Order of two Bloch levels at H in a body-centred cubic lattice with space group I4₁32

A particle in the infinite continuum has H = −∇² + V, with

V = −0.2 C₁ + 0.3 C₂ + 0.1 C₃
C₁ = sin(x + y) + sin(x − y) + cyclic
C₂ = sin 2x cos y sin z + cyclic
C₃ = sin 3x cos y − cos 3x sin z + cyclic

Lengths are in units of a/2π and energies of (2πħ/a)²/2m, for a cube of side a. Reciprocal vectors G = (h, j, l) have integer entries with h + j + l even, and |G|² = h² + j² + l².

At Bloch vector k = (1, 0, 0), sector A is even under (x, y, z) → (−x, −y + π, z) and (z + 3π/2, y + π/2, −x + π/2). Sector B is even under (−x, −y + π, z), and odd under (−z + π/2, −y + π/2, −x + π/2). Bound their lowest levels, E_A and E_B, and Δ = E_B − E_A. “+ cyclic” adds the two images, under x → y → z → x, of all the terms before it in its sum.

Bounds are rounded outwards (lower ones down, upper ones up), and each term in a sum's upper bound is rounded up. Percentages and bounds on Δ come from the printed numbers.

Term by term V ≥ −(0.2×6 + 0.3×3 + 0.1×6) = −2.7, and subdividing the cell proves V ≥ v = −0.692.

Sector A has symmetrized waves of kinetic energy 1, 3, 5, …, of which 13 are needed.

function | kinetic energy t | mean square
f₁ = cos x + sin z | 1 | 1
f₂ = cos x sin y cos z + sin x cos y sin z | 3 | 1/4
f₃ = sin 2x cos y + sin y sin 2z | 5 | 1/2
f₄ = cos 2x sin z − cos x cos 2z | 5 | 1/2
f₅ = cos 3x − sin 3z | 9 | 1
f₆ = sin 2x sin 2y cos z + sin x sin 2y sin 2z | 9 | 1/4
f₇ = cos 2x sin y sin 2z − sin 2x cos y cos 2z | 9 | 1/4
f₈ = sin 3x cos y sin z − cos x sin y cos 3z | 11 | 1/4
f₉ = cos x sin 3y cos z − sin x cos 3y sin z | 11 | 1/4
f₁₀ = cos 3x cos 2z + cos 2x sin 3z | 13 | 1/2
f₁₁ = sin 2x cos 3y − sin 3y sin 2z | 13 | 1/2
f₁₂ = sin 4x cos y − sin y sin 4z | 17 | 1/2
f₁₃ = cos 4x sin z + cos x cos 4z | 17 | 1/2

C₁f₁ = f₁ + 2 f₂ + f₃ + f₄
C₂f₁ = (1/2) f₂ + (1/2) f₃ + (1/2) f₆ + (1/2) f₇ + (1/2) f₈
C₃f₁ = (1/2) f₃ − (1/2) f₄ − (1/2) f₅ + f₈ + f₉ + (1/2) f₁₀ − (1/2) f₁₁ + (1/2) f₁₂ − (1/2) f₁₃
Vf₁ = −0.2 f₁ − 0.25 f₂ − 0.25 f₄ − 0.05 f₅ + 0.15 f₆ + 0.15 f₇ + 0.25 f₈ + 0.1 f₉ + 0.05 f₁₀ − 0.05 f₁₁ + 0.05 f₁₂ − 0.05 f₁₃

So f₁ has energy θ = 1 − 0.2 = 0.8, and squared couplings (after normalization) w₂ = 0.25²/4 = 0.015625, w₄ = 0.25²/2 = 0.03125, w₅ = 0.05² = 0.0025, w₆ = 0.15²/4 = 0.005625, w₇ = 0.15²/4 = 0.005625, w₈ = 0.25²/4 = 0.015625, w₉ = 0.1²/4 = 0.0025, w₁₀ = 0.05²/2 = 0.00125, w₁₁ = 0.05²/2 = 0.00125, w₁₂ = 0.05²/2 = 0.00125 and w₁₃ = 0.05²/2 = 0.00125. Orthogonal to f₁, H ≥ t + v ≥ 3 − 0.692 = 2.308. By the Schur complement, any E below 2.308 with Σ w/(t + v − E) ≤ θ − E is a lower bound. At E = 0.776 the sum is 0.015625/1.532 + 0.03125/3.532 + 0.01375/7.532 + 0.018125/9.532 + 0.0025/11.532 + 0.0025/15.532 ≤ 0.0102 + 0.0089 + 0.0019 + 0.0020 + 0.0003 + 0.0002 = 0.0235, and θ − E = 0.024, so E_A ≥ 0.776. Temple's inequality, with variance Σw = 0.08375 and the second level at least 2.308, gives 0.8 − 0.08375/1.508 ≥ 0.744. V averages 0 in f₂, so f₁ + u f₂ has energy (0.8 − 0.125 u + 0.75 u²)/(1 + 0.25 u²), and u = 0.11 gives E_A ≤ 0.793.

Sector B starts at t = 1, 3, 5, …, of which 13 are needed.

function | t | mean square
g₁ = cos x − sin z | 1 | 1
g₂ = cos x sin y cos z − sin x cos y sin z | 3 | 1/4
g₃ = sin 2x cos y − sin y sin 2z | 5 | 1/2
g₄ = cos 2x sin z + cos x cos 2z | 5 | 1/2
g₅ = cos 3x + sin 3z | 9 | 1
g₆ = sin 2x sin 2y cos z − sin x sin 2y sin 2z | 9 | 1/4
g₇ = cos 2x sin y sin 2z + sin 2x cos y cos 2z | 9 | 1/4
g₈ = sin 3x cos y sin z + cos x sin y cos 3z | 11 | 1/4
g₉ = cos x sin 3y cos z + sin x cos 3y sin z | 11 | 1/4
g₁₀ = cos 3x cos 2z − cos 2x sin 3z | 13 | 1/2
g₁₁ = sin 2x cos 3y + sin 3y sin 2z | 13 | 1/2
g₁₂ = sin 4x cos y + sin y sin 4z | 17 | 1/2
g₁₃ = cos 4x sin z − cos x cos 4z | 17 | 1/2

C₁g₁ = −g₁ + 2 g₂ + g₃ + g₄
C₂g₁ = −(1/2) g₂ − (1/2) g₃ + (1/2) g₆ + (1/2) g₇ + (1/2) g₈
C₃g₁ = (1/2) g₃ − (1/2) g₄ + (1/2) g₅ − g₈ + g₉ − (1/2) g₁₀ − (1/2) g₁₁ + (1/2) g₁₂ − (1/2) g₁₃
Vg₁ = 0.2 g₁ − 0.55 g₂ − 0.3 g₃ − 0.25 g₄ + 0.05 g₅ + 0.15 g₆ + 0.15 g₇ + 0.05 g₈ + 0.1 g₉ − 0.05 g₁₀ − 0.05 g₁₁ + 0.05 g₁₂ − 0.05 g₁₃

Here θ = 1 + 0.2 = 1.2, and w₂ = 0.55²/4 = 0.075625, w₃ = 0.3²/2 = 0.045, w₄ = 0.25²/2 = 0.03125, w₅ = 0.05² = 0.0025, w₆ = 0.15²/4 = 0.005625, w₇ = 0.15²/4 = 0.005625, w₈ = 0.05²/4 = 0.000625, w₉ = 0.1²/4 = 0.0025, w₁₀ = 0.05²/2 = 0.00125, w₁₁ = 0.05²/2 = 0.00125, w₁₂ = 0.05²/2 = 0.00125 and w₁₃ = 0.05²/2 = 0.00125. E must stay below 3 − 0.692 = 2.308. At E = 1.11 the sum is 0.075625/1.198 + 0.07625/3.198 + 0.01375/7.198 + 0.003125/9.198 + 0.0025/11.198 + 0.0025/15.198 ≤ 0.0632 + 0.0239 + 0.0020 + 0.0004 + 0.0003 + 0.0002 = 0.0900, and θ − E = 0.09, so E_B ≥ 1.11. Temple's inequality, with variance Σw = 0.17375, gives 1.2 − 0.17375/1.108 ≥ 1.043. V averages 0 in g₂, so g₁ + u g₂ has energy (1.2 − 0.275 u + 0.75 u²)/(1 + 0.25 u²), and u = 0.3 gives E_B ≤ 1.159.

So far 0.317 ≤ Δ ≤ 0.383, which already puts A lower. Now let P project on a sector's n functions of least kinetic energy, listed above or not. Ritz's upper bound ignores the rest. Schur's lower bound keeps the couplings to them, but lowers V to −0.692 among them. Aronszajn's lowers W = V + 0.692 ≥ 0 to WP(PWP)⁻¹PW, and also bounds the second level, which Temple's inequality needs.

sector | n | Ritz (upper) | Schur | Aronszajn | Temple | (upper − best lower)/splitting | time
A | 1 | 0.800 | 0.776 | 0.777 | 0.745 | 6.5% | 4 ms
A | 5 | 0.7863 | 0.7823 | 0.7823 | 0.7696 | 1.1% | 4 ms
A | 12 | 0.78304 | 0.78252 | 0.78253 | 0.77997 | 0.14% | 4 ms
A | 30 | 0.78255063 | 0.78255000 | 0.78255000 | 0.78254294 | 0.00018% | 6 ms
B | 1 | 1.200 | 1.110 | 1.118 | 1.060 | 23% | 3 ms
B | 5 | 1.1406 | 1.1381 | 1.1381 | 1.1294 | 0.70% | 4 ms
B | 12 | 1.13881 | 1.13826 | 1.13827 | 1.13511 | 0.15% | 4 ms
B | 30 | 1.1382962 | 1.1382948 | 1.1382948 | 1.1382788 | 0.00039% | 6 ms

Hence 0.35574417 ≤ Δ ≤ 0.35574620, and A is lower. Among all the levels at this k (uncertified), E_A is shared by bands 1 to 3 and E_B is shared by bands 4 to 6.

First-order perturbation theory gives Δ = 0.4. Second order gives 0.8 − 0.015625/2 − 0.03125/4 − 0.01375/8 − 0.018125/10 − 0.0025/12 − 0.0025/16 ≈ 0.7805 for A, which is provably too low, by about 0.58% of |Δ|. For B it gives 1.2 − 0.075625/2 − 0.07625/4 − 0.01375/8 − 0.003125/10 − 0.0025/12 − 0.0025/16 ≈ 1.1407, which is provably too high, by about 0.68% of |Δ|.

Against E_B ≈ 1.1382948 (from a more precise calculation), at n = 12 the Ritz value, 1.1388003, is 0.0005055 too high and the Schur bound, 1.1382674, is 0.0000274 too low. The omitted part of the state has mean kinetic energy 14 and mean potential −0.02 (uncertified), where the bound assumes −0.692. Giving every omitted function the least of their kinetic energies, 13, makes the Schur bound 1.1381859, which multiplies its error by 4.0. Using the floor −2.7 instead makes the Schur bound 1.1381654, which multiplies its error by 4.7.